A moment hierarchy for spins 5/2 on an 8-site fragment of the simple cubic lattice

All 8 sites have spin s = 5/2. H = Σ J Sᵢ·Sⱼ over 10 bonds:
J = 1 on 1–2, 1–4, 2–7, 3–4, 3–6, 4–5, 4–7, 5–8, 6–7, 7–8
It has 1,679,616 states and 12 site symmetries. Enclose its ground-state energy E₀.

Bounds are rounded outwards (lower ones down, upper ones up). Gaps and percentages come from the printed bounds.

Luttinger–Tisza. As a matrix, J + diag(μ) ⪰ 0 for μ = 2 on {1,2,3,5,6,8} and 4 on {4,7}. Then H + ½Σ μSᵢ² is a sum of squares, and E₀ ≥ −½Σ μ s(s+1) = −½(6×2×8.75 + 2×4×8.75) ≥ −87.500. With s² instead, unentangled states have ⟨H⟩ ≥ −62.500.

Or split H into solvable pieces and their symmetry images, and add up the minima. S(A) sums the spins on the sites A:
  0.5 S₄·S(1,3,5,7) ≥ −0.5×(5/2)×(10 + 1) = −13.75; likewise S₇·S(2,4,6,8)
  0.5 S₁·S(2,4) ≥ −0.5×(5/2)×(5 + 1) = −7.5; likewise S₂·S(1,7), S₃·S(4,6), S₅·S(4,8), S₆·S(3,7) and S₈·S(5,7)
Pairs in several pieces get their full J: 2×0.5 = 1 on 1–2, 1–4, 4–7 (and pairs equivalent by symmetry). So E₀ ≥ −2×13.75 − 6×7.5 = −72.5. Luttinger–Tisza's optimum would make 0.5 S₄·S(1,3,5,7) ≈ −17.5, below its minimum.

From above, couple spins of sizes a and b to c (a ⊗ b → c), step by step. In a coupled state Sᵢ acts as gᵢS(A) (projection theorem), with g = 1 at first. Joining A to B adds the energy K times the product S(A)·S(B), where K = Σ J gᵢgⱼ over the bonds between them:
  Align S(1,3,5,7) to 10: g = 1/4.
  Align S(2,4,6,8) to 10: g = 1/4.
  S(1,3,5,7) with S(2,4,6,8), 10 ⊗ 10 → 0: product (0 − 110 − 110)/2 = −110, K = 10×1×(1/4)×(1/4) = 0.625, energy −68.75.
So E₀ ≤ −68.75, with S = 0.

Matrix-product states of spin 0 keeping 10, 30 and 50 multiplets (0.7 s) certify E₀ ≤ −70.329, −70.3337 and −70.3337. From below, minimize ⟨H⟩ over moments that obey ⟨O†O⟩ ≥ 0 for O in a growing span of operators, and two commutator conditions that any ground state meets. Quadratics are Sᵢ·Sⱼ, Sᵢ×Sⱼ and the symmetric traceless tensors SᵢᵃSⱼᵇ (also with i = j). Gaps are relative to the best trial energy, −70.3337:
  the identity and the 8 spins, which is Luttinger–Tisza with the best μ (6 moments, <0.1 s): E₀ ≥ −87.500, gap 24%
  + quadratics on the 10 bonds (34 moments, <0.1 s): E₀ ≥ −70.766, gap 0.61%
  + quadratics on 22 pairs within distance 2 (58 moments, 0.1 s): E₀ ≥ −70.405, gap 0.10%
  + quadratics on all 28 pairs (59 moments, 0.1 s): E₀ ≥ −70.398, gap 0.091%
  + ⟨[H, Sᵢ·Sⱼ×Sₖ]⟩ = 0 (59 moments, <0.1 s): E₀ ≥ −70.383, gap 0.070%
  + ⟨[O†, [H, O]]⟩ ≥ 0 (59 moments, 0.2 s): E₀ ≥ −70.370, gap 0.052%
  + Sᵢ(Sⱼ·Sₖ) and Sᵢ·Sⱼ×Sₖ on connected sites (202 moments, 0.3 s): E₀ ≥ −70.3344, gap <0.001%
So −8.79180 ≤ E₀/8 ≤ −8.79171. Entanglement gains at least −62.5 + 70.3337 = 7.8337, and the enclosure's width, 0.0007, is 0.0089% of that.

The quadratics gain 17.102 in reaching −70.398. That bound falls to −71.490 (6% of the gain lost) without Sᵢ·Sⱼ, falls to −82.229 (69% of the gain lost) without Sᵢ×Sⱼ and barely changes without the tensors.

Uncertified mean ⟨Sᵢ·Sⱼ⟩ in the last relaxation (trial state in brackets):
  distance 1: −7.62 (−7.62) on 3 pairs like 1–2, −6.81 (−6.81) on 6 pairs like 1–4, −6.59 (−6.59) on 4–7
  distance 2: 5.83 (5.83) on 6 pairs like 1–3, 6.09 (6.09) on 6 pairs like 1–7
  distance 3: −6.03 (−6.04) on 6 pairs like 1–6
The pieces' gap of 3.1% arises as the trial state's unrounded correlations give 0.5 S₄·S(1,3,5,7) ≈ −13.51 against −13.75 and 0.5 S₁·S(2,4) ≈ −7.22 against −7.5.

With ⟨H⟩ at most the trial energy, quadratics and commutators certify that in any ground state ⟨Sᵢ·Sⱼ⟩ on 4–7 is in [−6.64, −6.55], below the unentangled limit −6.25. Likewise S(S+1) ≤ 0.2, so the total spin is 0. As no loop is frustrated, Lieb–Mattis agrees.